26 + 3 unequal charges on the sphere S⁴ with the Coulomb repulsion 1/r

29 classical particles lie on the unit sphere in ℝ⁵: 26 of kind A with charge q = 1 and 3 of kind B with charge q = 3. A pair at chord distance r has the energy qq′ times 1/r. Enclose the lowest total energy E₀.

Bounds are rounded outwards (lower ones down, upper ones up). Unless stated otherwise, gaps come from the printed bounds.

With t = x·y = 1 − r²/2, two unit charges have f(t) = 1/(2 − 2t)^(1/2). The zonal polynomials of S⁴ are P₁ = t, P₂ = (5t² − 1)/4, P₃ = (7t³ − 3t)/4, P₄ = (21t⁴ − 14t² + 1)/8, … By the addition theorem, Σ_ij z_i z_j P_k(t_ij) ≥ 0 for any weights z.

First take z = q. Then any h = Σ c_k P_k ≤ f with c₁, c₂, … ≥ 0 gives E₀ ≥ [1225c₀ − 53h(1)]/2, as Σq = 35 and Σq² = 53. That is the Delsarte–Yudin problem for M = 1225/53 ≈ 23.113 equal particles. If their low multipoles vanished, a particle's partners would have Σ t^j = M⟨t^j⟩ − 1, with the uniform average ⟨t^j⟩, that is −1, 3.6226, −1, 0.9811, −1, … The best h of degree m touches f at the nodes t of their Gauss or Radau rule, with weights w, and proves 26.5 Σ w f. The table uses the unrounded t and w.
m | t (w) | f(t) | lower bound
1 | −0.045 (22.11) | 0.6916 | 405.3
2 | −1 (3.33), 0.124 (18.78) | 0.5000, 0.7556 | 420.2
3 | −0.525 (9.12), 0.292 (13) | 0.5725, 0.8402 | 427.67
4 | −1 (0.44), −0.460 (9.45), 0.310 (12.22) | 0.5000, 0.5851, 0.8514 | 428.14

A single h touches f at the same t for all pairs, whatever their charges. Instead give pairs of the kinds a and b their own h_ab = c_ab + Σ G_k[a, b] P_k ≤ f. If the matrices G_k are positive semidefinite, each multipole term T_k = ½ Σ_ij q_i q_j G_k[a_i, a_j] P_k(t_ij) is nonnegative, and E is a constant plus Σ_pairs qq′(f − h_ab) + Σ T_k. A certificate of degree 4, checked in interval arithmetic, is
h_AA = 0.7762 + 0.4773 P₁ + 0.3184 P₂ + 0.1767 P₃ + 0.0593 P₄
h_AB = 0.7646 + 0.4313 P₁ + 0.2412 P₂ + 0.0934 P₃ + 0.0108 P₄
h_BB = 0.75255 + 0.3898 P₁ + 0.1828 P₂ + 0.0494 P₃ + 0.002 P₄
The G_k pass an exact positivity test, with determinants 3.2×10⁻⁵, 2.6×10⁻⁵, 5.4×10⁻⁶, 2.0×10⁻⁶. The constant is qq′c_ab for each pair, less ½q² Σ_k G_k[a, a] for each particle:
E₀ ≥ 325 × 0.7762 + 234 × 0.7646 + 27 × 0.75255 − 13 × 1.0317 − 13.5 × 0.624 = 429.66415.

Semidefinite programs give the best certificates. The middle columns are the dual optimum's nearest shell with at least 0.05 partners, as t (partners), and are uncertified.
degree | A around A | A around B | B around B | lower bound | seconds
1 | −0.015 (25) | −0.076 (26) | −0.141 (2) | 405.5 | 0.05
2 | 0.173 (21.15) | 0.071 (21.91) | −0.043 (2) | 420.59 | 0.07
4 | 0.423 (11.76) | 0.204 (16.19) | −0.01 (2) | 429.689 | 0.1
5 | 0.425 (11.56) | 0.233 (14.56) | 0.028 (2) | 429.909 | 0.1
9 | 0.425 (11.54) | 0.233 (14.55) | 0.028 (2) | 429.913 | 0.3
16 | 0.425 (11.54) | 0.233 (14.55) | 0.028 (2) | 429.913 | 0.5

The best of 800 numerical descents has its nearest pairs in these ranges (up to four in a row).
pairs | t (partners) | energy of all such pairs
A around A | 0.54 to 0.26 (10.92), 0.09 to 0.01 (1.31), −0.07 to −0.52 (11.31), −0.68 (0.23) | 246.611
A around B | 0.3 to 0.22 (12), 0.14 (2), −0.41 to −0.42 (4), −0.5 to −0.52 (6) | 163.893
B around B | 0.07 (2) | 19.751
So 429.913 ≤ E₀ ≤ 430.255. Relative to the correlation energy (the 38.55 saved over random positions), the gap is 5.5% with a single h of degree 4, and with matrices 64% at degree 1, 25% at 2, 1.5% at 4, 0.90% at 5, 0.89% at 9 and 0.89% at 16.

From unrounded values, the last gap comes from T₅ (34%), f − h on AA pairs (29%), T₄ (17%), f − h on AB pairs (10%) and other terms, each no larger (10% in all). In the degree-16 certificate, the top eigenvectors of G₁, G₂, …, times the charges, weight a B 2.68, 2.17, 1.4, 0.31, −1.13 times as much as an A, against the charge ratio 3.